Barta's bound for the XY model on an 11-site fragment of the face-centred cubic lattice

For 11 spins 1/2, H = Σ (−SᵢˣSⱼˣ − SᵢʸSⱼʸ) over 14 bonds: 1–3, 1–5, 2–4, 2–5, 3–5, 4–5, 5–6, 6–7, 7–8, 7–9, 7–10, 7–11, 8–10, 9–11. Bound the lowest energy E with total Sᶻ = 1/2, and the step from E to the lowest energy with Sᶻ = 3/2.

Bounds are rounded outwards (lower ones down, upper ones up) unless marked “about”, and the stars' minima are rounded down. Errors and the step's range come from the printed bounds.

Every exchange element is −1/2, though the graph has odd loops, so E ≥ min Hψ/ψ for any ψ > 0 on the 462 configurations with 5 spins down. If a counts antiparallel bonds, ψ = 1 has Hψ/ψ = −0.5a. As a is at most 10 and averages 14×2×5×6/(11×10) = 84/11, −5 ≤ E ≤ −3.818.

Take ψ = tᵃ with t = 1.15. Exchanging an antiparallel bond's spins adds −½t^(the change in a) to the diagonal energy. The worst configuration at each a:
a | configurations | down spins of the worst | Hψ/ψ
10 | 48 | {1,2,6,8,9} | −½(4 + 6t⁻¹) ≥ −4.609
9 | 106 | {1,2,5,8,9} | −½(3t + 4 + 2t⁻¹) ≥ −4.595
8 | 128 | {1,2,3,8,9} | −½(4t + 3 + t⁻¹) ≥ −4.235
7 | 80 | {1,2,5,6,8} | −½(t³ + 3t + 3) ≥ −3.986
6 | 34 | {1,2,3,8,10} | −½(2t³ + 2t + 1 + t⁻¹) ≥ −3.606
5 | 56 | {1,3,5,6,8} | −½(3t³ + t + 1) ≥ −3.357
3 | 8 | {1,2,3,5,6} | −½(t⁵ + t³ + 1) ≥ −2.267
1 | 2 | {1…5} | −½(t⁵) ≥ −1.006
So E ≥ −4.609. Raising t worsens the row a = 9, and lowering it a = 10. Numerically, those values of a hold 43% and 30% of the true state's weight.

For comparison, a star of d bonds with Sᶻ = m has its lowest level at −Δ/4 − ½√((d+1)²/4 + (Δ² − 1)m²) if |m| ≤ (d − 1)/2, where Δ = 0 is the zz coupling. Its polarized states, at Δd/4, lie higher. H is half the sum of the stars of 2 and 5 bonds around every site, with the minima −½√(1.5² − 1×0.5²) and −6/4, so E ≥ ½(−9×0.708 − 2×1.5) = −4.686.

The eigenvector certifies −4.26608 ≤ E ≤ −4.26607. Barta's and Rayleigh's bounds, each optimized, with parameters counted after symmetry and errors relative to that upper end:
  tᵃ (1 parameter): −4.599 (7.8%) and −4.129 (3.2%)
  a factor per bond and site (5 parameters): −4.365 (2.3%) and −4.218 (1.1%)
  + pairs at distance 2 (7 parameters): −4.303 (0.87%) and −4.2647 (0.032%)
  + all pairs (7 parameters): −4.303 (0.87%) and −4.2647 (0.032%)
Rayleigh's best t is about 1.308, and at its unrounded value Barta's bound is about −4.7.

With 4 spins down, such functions give [−4.036, −4.0015]. So by them alone the step lies between −4.036 + 4.2647 = 0.2287 and −4.0015 + 4.303 = 0.3015. That sector's eigenvector certifies [−4.00292, −4.00291], and the two eigenvectors narrow the difference to [0.26315, 0.26317].